Effective mass along ∇x from the ground state's density, in a hexagonal lattice with plane group p3m1

In the infinite continuum, H = −∇² + (∇²√ρ)/√ρ has ground state √ρ, where

ρ = 1 + 0.1 C₁ + 0.1 C₂ + 0.15 C₃
C₁ = cos x + cos y + cos(x − y)
C₂ = cos 2x + cos 2y + cos(2x − 2y)
C₃ = sin 2x − sin 2y − sin(2x − 2y)

The coordinates are the phases of the reciprocal basis vectors, in which ∇² = ∂x² + ∂x∂y + ∂y². For small k along ∇x the lowest band is φ|k|². Bound φ = m/m*, which is also a mean-field condensate's superfluid fraction at this density.

Bounds are rounded outwards (lower ones down, upper ones up). Percentages come from the printed numbers.

For periodic u, the state √ρ exp(iκ(x + u)) has energy κ²J, where J = ⟨ρ|∇(x + u)|²⟩ is a mean over the cell. The best u is exact to order κ², so φ = min J. Subdividing the cell proves 0.31 ≤ ρ ≤ 1.61, so φ ≥ 0.31. By Cauchy–Schwarz, any conserved current also gives a lower bound. A uniform one gives φ ≥ 1/⟨1/ρ⟩ ≥ 0.92. At fixed x, ρ averages to 1 + 0.1 cos x + 0.1 cos 2x + 0.15 sin 2x, so the best u(x) gives the harmonic mean of that, φ ≤ 0.980.

Any u has a residual r = ∇·ρ∇(x + u), and correcting it would lower J by exactly ⟨r (−∇·ρ∇)⁻¹ r⟩. Replacing ρ there by its extremes puts the minimum between J − R/0.31 and J − R/1.61, where R = ⟨r (−∇²)⁻¹ r⟩. These 26 waves are needed, with −∇²f = tf:

wave | t | mean square
f₁ = sin x | 1 | 1/2
f₂ = sin y + sin(x − y) | 1 | 1
f₃ = cos 2x | 4 | 1/2
f₄ = sin 2x | 4 | 1/2
f₅ = cos 2y + cos(2x − 2y) | 4 | 1
f₆ = sin 2y + sin(2x − 2y) | 4 | 1
f₇ = cos x | 1 | 1/2
f₈ = cos y + cos(x − y) | 1 | 1
f₉ = cos(2x − y) + cos(x + y) | 3 | 1
f₁₀ = sin(2x − y) + sin(x + y) | 3 | 1
f₁₁ = cos(x − 2y) | 3 | 1/2
f₁₂ = cos(3x − y) + cos(2x + y) | 7 | 1
f₁₃ = sin(3x − y) + sin(2x + y) | 7 | 1
f₁₄ = cos(3x − 2y) + cos(x + 2y) | 7 | 1
f₁₅ = sin(3x − 2y) + sin(x + 2y) | 7 | 1
f₁₆ = cos(2x − 3y) + cos(x − 3y) | 7 | 1
f₁₇ = cos 3x | 9 | 1/2
f₁₈ = sin 3x | 9 | 1/2
f₁₉ = cos 3y + cos(3x − 3y) | 9 | 1
f₂₀ = cos(4x − 2y) + cos(2x + 2y) | 12 | 1
f₂₁ = sin(4x − 2y) + sin(2x + 2y) | 12 | 1
f₂₂ = cos(2x − 4y) | 12 | 1/2
f₂₃ = cos 4x | 16 | 1/2
f₂₄ = sin 4x | 16 | 1/2
f₂₅ = cos 4y + cos(4x − 4y) | 16 | 1
f₂₆ = sin 4y + sin(4x − 4y) | 16 | 1

∇x·∇C₁ = −f₁ − 0.5 f₂, ∇x·∇C₂ = −2 f₄ − f₆ and ∇x·∇C₃ = 2 f₃ − f₅. So u = 0 has r = −0.1 f₁ − 0.05 f₂ + 0.3 f₃ − 0.2 f₄ − 0.15 f₅ − 0.1 f₆ and R = 0.1²×(1/2)/1 + 0.05²×1/1 + 0.3²×(1/2)/4 + 0.2²×(1/2)/4 + 0.15²×1/4 + 0.1²×1/4 ≈ 0.03188, giving 0.897 ≤ φ ≤ 0.981, which gains nothing from below. Next vary u in f₁, f₃, f₄ and f₅.

−∇·(C₁∇f₁) = (1/4) f₂ + f₄ + (3/4) f₁₀
−∇·(C₂∇f₁) = (1/2) f₁ + f₁₅ + (3/2) f₁₈
−∇·(C₃∇f₁) = −(1/2) f₇ + f₁₄ − (3/2) f₁₇
−∇·(C₁∇f₃) = f₇ + (3/2) f₉ + (5/2) f₁₂ + 3 f₁₇
−∇·(C₂∇f₃) = f₅ + 3 f₂₀ + 4 f₂₃
−∇·(C₃∇f₃) = f₆ − 3 f₂₁ + 4 f₂₄
−∇·(C₁∇f₄) = f₁ + (3/2) f₁₀ + (5/2) f₁₃ + 3 f₁₈
−∇·(C₂∇f₄) = f₆ + 3 f₂₁ + 4 f₂₄
−∇·(C₃∇f₄) = −f₅ + 3 f₂₀ − 4 f₂₃
−∇·(C₁∇f₅) = f₈ + (3/2) f₉ + 3 f₁₁ + (5/2) f₁₄ + (5/2) f₁₆ + 3 f₁₉
−∇·(C₂∇f₅) = 2 f₃ + f₅ + 3 f₂₀ + 6 f₂₂ + 4 f₂₅
−∇·(C₃∇f₅) = −2 f₄ + f₆ + 3 f₂₁ − 4 f₂₆

With coefficients c₁, c₃, c₄ and c₅, J = 1 + 0.1 c₁ − 0.3 c₃ + 0.2 c₄ + 0.3 c₅ + 0.525 c₁² + 0.1 c₁c₄ + 2 c₃² + 0.2 c₃c₅ + 2 c₄² − 0.3 c₄c₅ + 4.1 c₅². Near its minimum, u = −0.09 f₁ + 0.077 f₃ − 0.051 f₄ − 0.04 f₅ has J ≈ 0.9728 and
r = −0.0004 f₁ − 0.04775 f₂ + 0.001 f₄ − 0.00135 f₅ − 0.10045 f₆ − 0.01445 f₇ + 0.004 f₈ − 0.00555 f₉ + 0.0144 f₁₀ + 0.012 f₁₁ − 0.01925 f₁₂ + 0.01275 f₁₃ + 0.0235 f₁₄ + 0.009 f₁₅ + 0.01 f₁₆ − 0.04335 f₁₇ + 0.0288 f₁₈ + 0.012 f₁₉ + 0.01185 f₂₀ + 0.06795 f₂₁ + 0.024 f₂₂ − 0.0614 f₂₃ − 0.0258 f₂₄ + 0.016 f₂₅ − 0.024 f₂₆.
Then R ≈ 0.00599 (its largest parts being 42% from f₆, 38% from f₂ and 6.4% from f₂₁), so 0.953 ≤ φ ≤ 0.970. The best u has the symmetry of ∇x·∇ρ, and all such waves up to a cutoff give:

symmetrized waves in u | J ≤ | φ ≥ | φ ≤ | width/(1 − φ) | time
11 with t ≤ 4 | 0.9679 | 0.9640 | 0.9672 | 9.5% | 0.8 ms
30 with t ≤ 13 | 0.96684 | 0.96568 | 0.96662 | 2.8% | 0.7 ms
69 with t ≤ 36 | 0.966413 | 0.966397 | 0.966410 | 0.039% | 5 ms
155 with t ≤ 79 | 0.96640592 | 0.96640567 | 0.96640588 | 0.00063% | 2 ms

So 1.03476191 ≤ m*/m ≤ 1.03476215. Second order in ρ − 1 gives 1 − 0.03188, which is provably too high, by about 5.1% of 1 − φ.

Changing the modulation gives:

ρ | second order | certified φ
1 + 0.05 C₁ + 0.05 C₂ + 0.075 C₃ | 0.9920 | [0.9919, 0.9920]
1 + 0.1 C₂ + 0.15 C₃ | 0.9756 | [0.9736, 0.9737]
1 + 0.1 C₁ + 0.15 C₃ | 0.9756 | [0.9748, 0.9749]
1 + 0.1 C₁ + 0.1 C₂ | 0.9850 | [0.9860, 0.9861]